From DQG towards DQG+T1+T2, one inequality at a time: KCH₃, (6e, 6o)

The model geometry is C3v, with these bond lengths in Å: K–C 2.69; each C–H 1.10. Angle: H1–C–H2 107°. H is the Coulomb Hamiltonian of 6 electrons in the 6 natural orbitals of a ¹A′ CASSCF/def2-SVP solution, with 11 inner orbitals (9 a′, 2 a″) kept full. This finite model is defined by its integrals in double precision, and its lower bounds say nothing about the continuum.

Orbitals (Cs labels; main atomic weights):
1 (a′): σ(C–H); H 1s 45%, C 2p 30%
2 (a′): σ(C–H1); C 2p 52%, H1 1s 32%
3 (a″): σ(C–H2, C–H3); C 2p 52%, H2/H3 1s 47%
4 (a′): σ*(C–H); H 1s 48%, C 2s 33%
5 (a′): σ*(C–H1); C 2p 39%, H1 1s 31%, non-valence 14%
6 (a″): σ*(C–H2, C–H3); H2/H3 1s 46%, C 2p 39%, non-valence 14%

The determinant Φ with occupations |222000⟩ lies at −638.6036 hartree. E is H's lowest singlet eigenvalue, in millihartree (mEh) from there, and −E will be called the correlation energy. Starting from the DQG lower bound, how much does each short violated inequality of type T1 or T2 buy?

Energy bounds are rounded outwards (lower ones down, upper ones up). The gaps and percentages that follow come from the printed numbers.

⟨H⟩ is linear in the one- and two-electron density matrices (the moments), so its minimum under conditions that every state obeys is a lower bound, here certified in interval arithmetic. The minimizing moments are called the optimum. With annihilators a, occupations n = a†a and their total N, ⟨B†B⟩ ≥ 0 for any linear combination B of monomials aa (D), a†a† (Q) or a†a (G). For aaa (T1) or a†aa (T2), the three-electron terms cancel in ⟨B†B + BB†⟩ ≥ 0. The moments are spin-invariant, and obey the sum rules ⟨X(N − 6)⟩ = ⟨XS_z⟩ = 0 for X = 1 or a†a.

Full CI (95 ¹A′ functions) gives a state Ψ with the leading weights |222000⟩ 0.971, |112110⟩ 0.0052, |121101⟩ 0.0052, |202020⟩ 0.0039, |220002⟩ 0.0039, |211011⟩ 0.0035 and occupations 1.982, 1.979, 1.979, 0.021, 0.019, 0.019. Ψ proves E ≤ −55.7898 and is numerically exact, so a lower bound's gap to that is its own slack. DQG gives E ≥ −58.88, a gap of 5.5% of the correlation energy, and DQG+T1+T2 gives E ≥ −55.8773 (0.16%, in 0.7 s). Each step below finds a few monomials that expose a violation in the last optimum, imposes the condition on all their combinations (a small block of its matrix), and minimizes again. Progress is given as a share of the way from DQG to DQG+T1+T2. Moments are uncertified, and those of the DQG optimum include the occupations 1.979, 1.978, 1.978, 0.021, 0.022, 0.022.

Step 1. The optimum violates T1 on orbitals 1 [σ(C–H)], 4 [σ*(C–H)] and 5 [σ*(C–H1)]. Take B₁ = a₅↓a₅↑a₁↑ and B₂ = a₄↓a₄↑a₁↑ (braces are anticommutators).
rounded mean of | Ψ | DQG
{B₁†, B₁} = n₁↑n₅↑n₅↓ + (1−n₁↑)(1−n₅↑)(1−n₅↓) = 1 − n₁↑ − n₅↑ − n₅↓ + n₁↑n₅↑ + n₁↑n₅↓ + n₅↑n₅↓ | 0.0101 | 0.0109
{B₂†, B₂} = n₁↑n₄↑n₄↓ + (1−n₁↑)(1−n₄↑)(1−n₄↓) | 0.0023 | −0.0002
{B₁†, B₂} = [n₁↑ + (1−n₁↑)]a†₅↑a†₅↓a₄↓a₄↑ = a†₅↑a†₅↓a₄↓a₄↑ | 0.0030 | 0.0031
The last column's −0.0002 for B₂ is already impossible, and the cross term makes it worse. For B = B₁ − 3B₂, ⟨B†B + BB†⟩ = 0.0109 − 9×0.0002 − 6×0.0031 = −0.0095, against 0.0128 in Ψ. Then E ≥ −58.87, up by 0.01, and 0.3% of the way.

Step 2. The optimum violates T1 on orbitals 3 [σ(C–H2, C–H3)], 4 [σ*(C–H)] and 6 [σ*(C–H2, C–H3)]. Take B₁ = a₄↓a₄↑a₃↑ and B₂ = a₆↓a₆↑a₃↑.
rounded mean of | Ψ | after step 1
{B₁†, B₁} = n₃↑n₄↑n₄↓ + (1−n₃↑)(1−n₄↑)(1−n₄↓) = 1 − n₃↑ − n₄↑ − n₄↓ + n₃↑n₄↑ + n₃↑n₄↓ + n₄↑n₄↓ | 0.0097 | 0.0092
{B₂†, B₂} = n₃↑n₆↑n₆↓ + (1−n₃↑)(1−n₆↑)(1−n₆↓) | 0.0018 | 0.0003
{B₁†, B₂} = [n₃↑ + (1−n₃↑)]a†₄↑a†₄↓a₆↓a₆↑ = a†₄↑a†₄↓a₆↓a₆↑ | 0.0030 | 0.0034
In the last column the cross term's size exceeds the Cauchy–Schwarz limit √(0.0092×0.0003) = 0.0017. For B = B₁ − 2B₂, ⟨B†B + BB†⟩ = 0.0092 + 4×0.0003 − 4×0.0034 = −0.0032, against 0.0049 in Ψ. Then E ≥ −58.85, up by 0.02, and 1.0% of the way.

Step 3. The optimum violates T1 on orbitals 1 [σ(C–H)], 2 [σ(C–H1)] and 5 [σ*(C–H1)]. Take B₁ = a₂↑a₁↓a₁↑ and B₂ = a₅↓a₅↑a₂↑.
rounded mean of | Ψ | after step 2
{B₁†, B₁} = n₁↑n₁↓n₂↑ + (1−n₁↑)(1−n₁↓)(1−n₂↑) = 1 − n₁↑ − n₁↓ − n₂↑ + n₁↑n₁↓ + n₁↑n₂↑ + n₁↓n₂↑ | 0.9780 | 0.9802
{B₂†, B₂} = n₂↑n₅↑n₅↓ + (1−n₂↑)(1−n₅↑)(1−n₅↓) | 0.0018 | −0.0001
{B₁†, B₂} = [n₂↑ + (1−n₂↑)]a†₁↑a†₁↓a₅↓a₅↑ = a†₁↑a†₁↓a₅↓a₅↑ | −0.0175 | −0.0298
The last column's −0.0001 for B₂ is already impossible, and the cross term makes it worse. For B = B₁ + 20B₂, ⟨B†B + BB†⟩ = 0.9802 − 400×0.0001 − 40×0.0298 = −0.2518, against 0.9980 in Ψ. Then E ≥ −58.84, up by 0.01, and 1.3% of the way.

Step 4. The optimum violates T1 on orbitals 1 [σ(C–H)], 2 [σ(C–H1)], 3 [σ(C–H2, C–H3)], 4 [σ*(C–H)], 5 [σ*(C–H1)] and 6 [σ*(C–H2, C–H3)]. Take B₁ = a₆↓a₃↑a₂↑, B₂ = a₄↓a₂↑a₁↑ and B₃ = a₅↑a₂↓a₂↑.
rounded mean of | Ψ | after step 3
{B₁†, B₁} = n₂↑n₃↑n₆↓ + (1−n₂↑)(1−n₃↑)(1−n₆↓) = 1 − n₂↑ − n₃↑ − n₆↓ + n₂↑n₃↑ + n₂↑n₆↓ + n₃↑n₆↓ | 0.0030 | 0.0026
{B₂†, B₂} = n₁↑n₂↑n₄↓ + (1−n₁↑)(1−n₂↑)(1−n₄↓) | 0.0036 | 0.0015
{B₃†, B₃} = n₂↑n₂↓n₅↑ + (1−n₂↑)(1−n₂↓)(1−n₅↑) | 0.0018 | 0.0012
{B₁†, B₂} = −[n₂↑ + (1−n₂↑)]a†₃↑a†₆↓a₄↓a₁↑ = −a†₃↑a†₆↓a₄↓a₁↑ | −0.0021 | −0.0021
{B₁†, B₃} = [n₂↑ + (1−n₂↑)]a†₃↑a†₆↓a₅↑a₂↓ = a†₃↑a†₆↓a₅↑a₂↓ | −0.0004 | −0.0007
{B₂†, B₃} = −[n₂↑ + (1−n₂↑)]a†₁↑a†₄↓a₅↑a₂↓ = −a†₁↑a†₄↓a₅↑a₂↓ | −0.0007 | −0.0008
For B = B₁ + B₂ + B₃, the last column gives ⟨B†B + BB†⟩ = 0.0026 + 0.0015 + 0.0012 − 2×0.0021 − 2×0.0007 − 2×0.0008 = −0.0019, against 0.0020 in Ψ. Then E ≥ −58.79, up by 0.05, and 3.0% of the way.

Step 5. The optimum violates T1 on orbitals 1 [σ(C–H)], 3 [σ(C–H2, C–H3)], 4 [σ*(C–H)], 5 [σ*(C–H1)] and 6 [σ*(C–H2, C–H3)]. Take B₁ = a₅↓a₅↑a₁↑, B₂ = a₆↓a₄↑a₃↑ and B₃ = a₄↓a₄↑a₁↑, with {B₁†, B₂} = 0.
rounded mean of | Ψ | after step 4
{B₁†, B₁} = n₁↑n₅↑n₅↓ + (1−n₁↑)(1−n₅↑)(1−n₅↓) = 1 − n₁↑ − n₅↑ − n₅↓ + n₁↑n₅↑ + n₁↑n₅↓ + n₅↑n₅↓ | 0.0101 | 0.0111
{B₂†, B₂} = n₃↑n₄↑n₆↓ + (1−n₃↑)(1−n₄↑)(1−n₆↓) | 0.0057 | 0.0054
{B₃†, B₃} = n₁↑n₄↑n₄↓ + (1−n₁↑)(1−n₄↑)(1−n₄↓) | 0.0023 | 0.0011
{B₁†, B₃} = [n₁↑ + (1−n₁↑)]a†₅↑a†₅↓a₄↓a₄↑ = a†₅↑a†₅↓a₄↓a₄↑ | 0.0030 | 0.0036
{B₂†, B₃} = [n₄↑ + (1−n₄↑)]a†₃↑a†₆↓a₄↓a₁↑ = a†₃↑a†₆↓a₄↓a₁↑ | 0.0021 | 0.0020
For B = B₁ + B₂ − 3B₃, the last column gives ⟨B†B + BB†⟩ = 0.0111 + 0.0054 + 9×0.0011 − 6×0.0036 − 6×0.0020 = −0.0072, against 0.0059 in Ψ. Then E ≥ −58.77, up by 0.02, and 3.7% of the way.

Step 6. The optimum violates T2 on orbitals 1 [σ(C–H)], 3 [σ(C–H2, C–H3)], 4 [σ*(C–H)], 5 [σ*(C–H1)] and 6 [σ*(C–H2, C–H3)]. Take B₁ = a†₅↓a₆↑a₁↑, B₂ = a†₄↓a₅↑a₃↑ and B₃ = a†₅↓a₄↑a₃↑, with {B₁†, B₂} = 0.
rounded mean of | Ψ | after step 5
{B₁†, B₁} = n₁↑(1−n₅↓)n₆↑ + (1−n₁↑)n₅↓(1−n₆↑) = n₅↓ − n₁↑n₅↓ + n₁↑n₆↑ − n₅↓n₆↑ | 0.0087 | 0.0090
{B₂†, B₂} = n₃↑(1−n₄↓)n₅↑ + (1−n₃↑)n₄↓(1−n₅↑) | 0.0086 | 0.0087
{B₃†, B₃} = n₃↑n₄↑(1−n₅↓) + (1−n₃↑)(1−n₄↑)n₅↓ | 0.0072 | 0.0061
{B₁†, B₃} = [(1−n₅↓) + n₅↓]a†₁↑a†₆↑a₄↑a₃↑ = a†₁↑a†₆↑a₄↑a₃↑ | 0.0066 | 0.0072
{B₂†, B₃} = −[n₃↑ + (1−n₃↑)]a†₅↑a†₅↓a₄↓a₄↑ = −a†₅↑a†₅↓a₄↓a₄↑ | −0.0030 | −0.0035
For B = 2B₁ − B₂ − 3B₃, the last column gives ⟨B†B + BB†⟩ = 4×0.0090 + 0.0087 + 9×0.0061 − 12×0.0072 − 6×0.0035 = −0.0078, against 0.0110 in Ψ. Then E ≥ −58.74, up by 0.03, and 4.7% of the way.

Step 7. The optimum violates T2 on orbitals 3 [σ(C–H2, C–H3)], 4 [σ*(C–H)], 5 [σ*(C–H1)] and 6 [σ*(C–H2, C–H3)]. Take B₁ = a†₅↓a₆↑a₅↑, B₂ = a†₄↓a₆↑a₄↑ and B₃ = a†₃↓a₆↑a₃↑.
rounded mean of | Ψ | after step 6
{B₁†, B₁} = n₅↑(1−n₅↓)n₆↑ + (1−n₅↑)n₅↓(1−n₆↑) = n₅↓ − n₅↑n₅↓ + n₅↑n₆↑ − n₅↓n₆↑ | 0.0036 | 0.0024
{B₂†, B₂} = n₄↑(1−n₄↓)n₆↑ + (1−n₄↑)n₄↓(1−n₆↑) | 0.0035 | 0.0021
{B₃†, B₃} = n₃↑(1−n₃↓)n₆↑ + (1−n₃↑)n₃↓(1−n₆↑) | 0.0024 | 0.0021
{B₁†, B₂} = [n₆↑ + (1−n₆↑)]a†₄↓a†₅↑a₅↓a₄↑ = a†₄↓a†₅↑a₅↓a₄↑ | −0.0025 | −0.0024
{B₁†, B₃} = [n₆↑ + (1−n₆↑)]a†₃↓a†₅↑a₅↓a₃↑ = a†₃↓a†₅↑a₅↓a₃↑ | 0.0006 | 0.0010
{B₂†, B₃} = [n₆↑ + (1−n₆↑)]a†₃↓a†₄↑a₄↓a₃↑ = a†₃↓a†₄↑a₄↓a₃↑ | 0.0008 | 0.0010
For B = B₁ + B₂ − B₃, the last column gives ⟨B†B + BB†⟩ = 0.0024 + 0.0021 + 0.0021 − 2×0.0024 − 2×0.0010 − 2×0.0010 = −0.0022, against 0.0017 in Ψ. Then E ≥ −58.67, up by 0.07, and 7.0% of the way.

Step 8. The optimum violates T1 on orbitals 1 [σ(C–H)], 2 [σ(C–H1)], 3 [σ(C–H2, C–H3)], 4 [σ*(C–H)] and 6 [σ*(C–H2, C–H3)]. Take B₁ = a₄↑a₂↑a₁↑ and B₂ = a₆↑a₃↑a₁↑.
rounded mean of | Ψ | after step 7
{B₁†, B₁} = n₁↑n₂↑n₄↑ + (1−n₁↑)(1−n₂↑)(1−n₄↑) = 1 − n₁↑ − n₂↑ − n₄↑ + n₁↑n₂↑ + n₁↑n₄↑ + n₂↑n₄↑ | 0.00177 | 0.00111
{B₂†, B₂} = n₁↑n₃↑n₆↑ + (1−n₁↑)(1−n₃↑)(1−n₆↑) | 0.00067 | 0.00027
{B₁†, B₂} = [n₁↑ + (1−n₁↑)]a†₂↑a†₄↑a₆↑a₃↑ = a†₂↑a†₄↑a₆↑a₃↑ | −0.00096 | −0.00097
In the last column the cross term's size exceeds the Cauchy–Schwarz limit √(0.00111×0.00027) = 0.00055. For B = B₁ + B₂, ⟨B†B + BB†⟩ = 0.00111 + 0.00027 − 2×0.00097 = −0.00056, against 0.00052 in Ψ. Then E ≥ −58.66, up by 0.01, and 7.3% of the way.

Some later steps, taken in the same way:
step | type | the block's lowest eigenvalue | E ≥ | of the way | gap over −E
10 | T1 | −0.00047 | −58.58 | 10% | 5.0%
15 | T1 | −0.00023 | −58.40 | 16% | 4.7%
20 | T2 | −0.00032 | −58.28 | 20% | 4.5%
30 | T1 | −0.00026 | −57.99 | 30% | 3.9%
40 | T1 | −0.00015 | −57.84 | 35% | 3.7%

At step 10, withdrawing the block of step 1, 2, 3, 4, 5, 6, 7 or 8 would cost under 0.01, under 0.01, under 0.01, 0.03, 0.07, 0.02, 0.09 or 0.02 mEh. After step 40, the whole matrices still have an eigenvalue of −0.0013 in T1 and −0.0018 in T2.